Ground state of 26 particles with the Yukawa repulsion exp(−0.5r)/r in a 3D harmonic trap

26 identical classical particles move in 3 dimensions, each with the energy U = ρ²/2 at distance ρ from the centre. Each of the 325 pairs adds v = exp(−0.5r)/r, with r the straight-line distance. Enclose the lowest energy E₀ over all configurations.

Bounds are rounded outwards (lower ones down, upper ones up). Gaps come from the printed bounds.

The tangent in r² at r = 2.55 gives v ≥ 0.23422 − 0.01917r² (rounded outwards). As Σ_pairs r² ≤ 26 Σρ², each particle is left with U − 0.49842ρ² ≥ 0, and E₀ ≥ 76.1.

The best of 600 numerical descents (point group C1), with its particles grouped by ρ, and with distances and energies from the unrounded positions:
particles | ρ | nearest r | ΣU | Σv within
3 | 0.74 to 0.76 | 1.29 to 1.3 | 0.8452 | 1.2048
23 | 1.93 to 2.09 | 1.36 to 1.47 | 46.0707 | 32.1364
Pairs between rows add 12.8674. The total, verified and rounded up, gives E₀ ≤ 93.125.

Let K(x, x′) = Σ_m K_m(ρ, ρ′) P_m(cos γ), with Legendre polynomials of the angle γ at the centre. If each K_m is a positive semidefinite form in a few functions of ρ, then Σ_ij K, with i = j included, is a sum of squares. Subtracting it and sharing the one-body terms among the pairs gives E₀ ≥ 325 min [v − 2K(x, x′) + W(x) + W(x′)] with W = [U − K(x, x)]/25. With functions adapted to the trial configuration above, a semidefinite program picks K at sampled positions, and the minimum is then bounded rigorously on small cells, and far out by the growth of U. Its dual, the relaxed optimum, is a pair distribution that no configuration need have. The table gives its (uncertified) particle count and mean ρ in zones cut midway between the rows above. Gaps are relative to 26a|v′(a)| = 15.7, with a = 1.40 the median nearest distance.
functions for m = 0, 1, … | relaxed optimum | lower bound | gap | seconds
3 1 1 1 | 1.76 at 0.89, 24.24 at 1.77 | 84.28 | 56% | 5.5
4 2 2 1 1 1 | 0.55 at 0.27, 25.45 at 1.86 | 90.74 | 15% | 6.1
5 3 3 2 2 1 1 1 | 2.47 at 0.73, 23.53 at 1.97 | 92.749 | 2.4% | 6.5
6 4 4 3 2 2 2 1 1 1 | 3.12 at 0.79, 22.88 at 2 | 92.979 | 0.93% | 9.6
6 5 4 4 3 3 3 2 2 1 1 1 1 | 2.96 at 0.75, 23.04 at 2 | 93.013 | 0.71% | 7.7

A harmonic costs nothing on a thin shell where its own sum vanishes. On the trial's largest row, the unrounded angles give Σ_ij P_m(cos γ) = 0.0007, 0.12, 0.12, 0.22, 0.23, 0.5, 4.9, 71.09, 76.59, 15.42, 3.45, 2.77 for m = 1 to 12. Of the best kernel's gap of 0.112 (with shares from unrounded values), 29% is the trial's Σ_ij K, led by m = 7 (9%), m = 4 (7%) and m = 6 (4%). Passing from sampled positions to whole cells loses 12%, and the rest is pairs above the minimum.

The number n of particles with ρ < 1.3125 is 3 in the trial and 2.96 in the best kernel's relaxed optimum. Once n is fixed, pairs with two, one or no particles there can have separate minima. For n = 3 a new kernel gives 3 × 0.286856 + 69 × 0.286232 + 253 × 0.286194 ≥ 93.017. One more kernel is made for n = 0 to 2 together and one for n = 4 to 26 together (31 s in all), and each n takes the best bound from any kernel, the earlier ones included:
n | E, at least
0 | 93.194
1 | 93.133
2 | 93.057
3 | 93.017
4 | 93.048
5 | 93.107
6 to 26 | 93.171
Bounds above 93.125 rule out all but n = 2 to 5 for a ground state. In all, 93.017 ≤ E₀ ≤ 93.125, a gap of 0.69% against the tangent's 108%.